A local average in the hard-core lattice gas on the rutile net with two types of bond

The infinite rutile net has sites A to F in each cell (x,y,z). With a bare letter meaning cell 0, the bonds of type 1 are the translates of A–D, A–D(0,0,−1), A–E, A–E(0,0,−1), B–F, B–F(0,0,−1), C–F and C–F(0,0,−1); those of type 2 are the translates of A–B(1,0,0), A–C(0,−1,0), D–F(1,−1,0) and E–F. Each site holds n = 0 or 1 particles. The Boltzmann weight has a factor (1 − nᵢnⱼ) for each bond of type 1, (3/5)^(nᵢnⱼ) for each bond of type 2 and (1/3)^nᵢ for each site. Bound ⟨nᵢ⟩ on site A, averaged over the lattice's symmetries, in any periodic Gibbs state.

Bounds are rounded outwards (lower ones down, upper ones up), and the gaps between them come from the printed numbers.

Averaging over lattice symmetries keeps a state Gibbs. In a Gibbs state any finite set of free sites has Boltzmann probabilities given its boundary (the Dobrushin–Lanford–Ruelle equations), but the boundary's distribution is unknown. So any quantity's average lies between its least and greatest conditional mean, and terms that average to zero by symmetry may be added to it first. The tables give these conditional means, with one boundary state for each distinct row of means, and in each ⟨X⟩ is the wanted average. Boundary states that break an exclusion, or leave the free sites no allowed state, cannot occur and are left out.

Let site 0 = A be free, with the boundary 1 = D, 2 = D(0,0,−1), 3 = E, 4 = E(0,0,−1), 5 = B(1,0,0), 6 = C(0,−1,0). Take X = n₀.
boundary | odds 0:1 | X
000000 | 3:1 | 1/4
000001 | 5:1 | 1/6
000011 | 25:3 | 3/28
000100 | 1:0 | 0
X is least at 000100, so ⟨X⟩ ≥ 0. X is greatest at 000000, so ⟨X⟩ ≤ 1/4.

Let sites 0 = D(0,0,−1) and 1 = A be free, with the boundary 2 = A(0,0,−1), 3 = F(1,−1,−1), 4 = D, 5 = E, 6 = E(0,0,−1), 7 = B(1,0,0), 8 = C(0,−1,0). Take X = n₁, Y = (n₂ + n₃)/2, V = n₀ and W = n₄. By symmetry ⟨X⟩ = ⟨Y⟩ and ⟨V⟩ = ⟨W⟩.
boundary | odds 00:01:10 | X | Y | V | W | X + (2/9)(X − Y) − (1/4)(V − W)
0000000 | 3:1:1 | 1/5 | 0 | 1/5 | 0 | 7/36
0000001 | 15:3:5 | 3/23 | 0 | 5/23 | 0 | 0.105
0000011 | 75:9:25 | 9/109 | 0 | 25/109 | 0 | 0.044
0000100 | 3:0:1 | 0 | 0 | 1/4 | 0 | −0.063
0010000 | 3:0:1 | 0 | 0 | 1/4 | 1 | 0.188
0100000 | 15:5:3 | 5/23 | 1/2 | 3/23 | 0 | 0.122
0100001 | 5:1:1 | 1/7 | 1/2 | 1/7 | 0 | 0.028
0100011 | 25:3:5 | 1/11 | 1/2 | 5/33 | 0 | −0.038
0100100 | 5:0:1 | 0 | 1/2 | 1/6 | 0 | −0.153
0110000 | 5:0:1 | 0 | 1/2 | 1/6 | 1 | 0.097
1000000 | 3:1:0 | 1/4 | 1/2 | 0 | 0 | 7/36
1000001 | 5:1:0 | 1/6 | 1/2 | 0 | 0 | 0.093
1000011 | 25:3:0 | 3/28 | 1/2 | 0 | 0 | 0.020
1001000 | 1:0:0 | 0 | 1/2 | 0 | 0 | −0.111
1010000 | 1:0:0 | 0 | 1/2 | 0 | 1 | 0.139
1100000 | 3:1:0 | 1/4 | 1 | 0 | 0 | 0.083
1100001 | 5:1:0 | 1/6 | 1 | 0 | 0 | −0.019
1100011 | 25:3:0 | 3/28 | 1 | 0 | 0 | −0.091
1101000 | 1:0:0 | 0 | 1 | 0 | 0 | −0.222
1110000 | 1:0:0 | 0 | 1 | 0 | 1 | 0.028
X is least at 0000100, 0010000 and six other rows, so ⟨X⟩ ≥ 0. X + (2/9)(X − Y) − (1/4)(V − W) is greatest at 0000000 and 1000000, so ⟨X⟩ ≤ 7/36.

Let sites 0 = D(0,0,−1), 1 = E(0,0,−1) and 2 = A be free, with the boundary 3 = A(0,0,−1), 4 = F(1,−1,−1), 5 = F(0,0,−1), 6 = D, 7 = E, 8 = B(1,0,0), 9 = C(0,−1,0). Take X = n₂, Y = n₃, V = (n₀ + n₁)/2 and W = (n₆ + n₇)/2. By symmetry ⟨X⟩ = ⟨Y⟩ and ⟨V⟩ = ⟨W⟩.
boundary | odds 000:001:010:100:110 | X | Y | V | W | X + (1/30)(X − Y) − (5/37)(V − W) | X + (1/10)(X − Y) − (3/14)(V − W)
0000000 | 9:3:3:3:1 | 3/19 | 0 | 4/19 | 0 | 0.135 | 0.129
0000001 | 45:9:15:15:5 | 9/89 | 0 | 20/89 | 0 | 0.074 | 0.063
0000011 | 225:27:75:75:25 | 27/427 | 0 | 100/427 | 0 | 0.03369 | 0.019
0000100 | 9:0:3:3:1 | 0 | 0 | 1/4 | 1/2 | 0.034 | 0.054
0001100 | 9:0:3:3:1 | 0 | 0 | 1/4 | 1 | 0.101 | 0.161
0010000 | 15:5:3:5:1 | 5/29 | 0 | 5/29 | 0 | 0.155 | 0.153
0010001 | 15:3:3:5:1 | 1/9 | 0 | 5/27 | 0 | 0.090 | 0.083
0010011 | 75:9:15:25:5 | 3/43 | 0 | 25/129 | 0 | 0.046 | 0.035
0010100 | 15:0:3:5:1 | 0 | 0 | 5/24 | 1/2 | 0.039 | 0.063
0011100 | 15:0:3:5:1 | 0 | 0 | 5/24 | 1 | 0.107 | 0.170
0110000 | 75:25:15:15:3 | 25/133 | 0 | 18/133 | 0 | 0.176 | 0.178
0110001 | 25:5:5:5:1 | 5/41 | 0 | 6/41 | 0 | 0.106 | 0.103
0110011 | 25:3:5:5:1 | 1/13 | 0 | 2/13 | 0 | 0.059 | 0.052
0110100 | 25:0:5:5:1 | 0 | 0 | 1/6 | 1/2 | 0.045 | 0.071
0111100 | 25:0:5:5:1 | 0 | 0 | 1/6 | 1 | 0.113 | 5/28
1000000 | 3:1:0:0:0 | 1/4 | 1 | 0 | 0 | 0.225 | 0.175
1000001 | 5:1:0:0:0 | 1/6 | 1 | 0 | 0 | 0.139 | 0.083
1000011 | 25:3:0:0:0 | 3/28 | 1 | 0 | 0 | 0.077 | 0.018
1000100 | 1:0:0:0:0 | 0 | 1 | 0 | 1/2 | 0.034 | 0.007
1001100 | 1:0:0:0:0 | 0 | 1 | 0 | 1 | 0.102 | 0.114
X + (1/30)(X − Y) − (5/37)(V − W) is least at 0000011, so ⟨X⟩ ≥ 0.0336. X + (1/10)(X − Y) − (3/14)(V − W) is greatest at 0111100, so ⟨X⟩ ≤ 5/28.

Using every such identity gives a linear program for the boundary states' probabilities. Each row below adds one set of free sites, which replaces any that it contains. Gaps are relative to |⟨nᵢ⟩|, which is 0.0967 at the last row's midpoint.
region added | unknowns | ⟨nᵢ⟩ ≥ | ⟨nᵢ⟩ ≤ | gap | time
each single site | 27 | 0.000 | 0.215 | 222% | 0.01 s
A, B(1,0,0) | 48 | 0.000 | 0.197 | 204% | <0.01 s
D(0,0,−1), A | 120 | 0.086 | 0.102 | 17% | 0.03 s
D(0,0,−1), E(0,0,−1), A | 108 | 0.087 | 0.101 | 14% | 0.02 s
C(0,−1,0), A, B(1,0,0) | 118 | 0.087 | 0.101 | 14% | 0.02 s
D(0,0,−1), E(0,0,−1), A, B(1,0,0) | 218 | 0.0901 | 0.0997 | 9.9% | 0.06 s
D(0,0,−1), E(0,0,−1), A, D, E | 290 | 0.0944 | 0.0996 | 5.4% | 0.1 s
D(0,0,−1), E(0,0,−1), A, D, E, B(1,0,0) | 234 | 0.0944 | 0.0996 | 5.4% | 0.09 s
D(0,0,−1), E(0,0,−1), C(0,−1,0), A, D, E, B(1,0,0) | 216 | 0.0944 | 0.0996 | 5.4% | 0.2 s
C(0,−1,0), A, D, E, B(1,0,0), C(0,−1,1), A(0,0,1), B(1,0,1) | 936 | 0.0945 | 0.0988 | 4.4% | 2 s

In row 8, the range is [0.0538, 0.2501] from one region and its own symmetries alone, [0.0876, 0.1019] with identities between single sites and [0.0944, 0.0996] with those between pairs. The largest shifts, in total variation, that each neighbour alone can cause in a site's distribution sum to as much as 4×1/4 + 2×1/12 ≈ 1.17, so Dobrushin's criterion does not apply. With the weight (3/5)^(nᵢnⱼ) changed to w^(nᵢnⱼ), row 8 gives [0.0810, 0.0909] at w = 1/4, [0.0868, 0.0946] at w = 2/5, [0.1000, 0.1040] at w = 3/4 and [0.1031, 0.1069] at w = 5/6.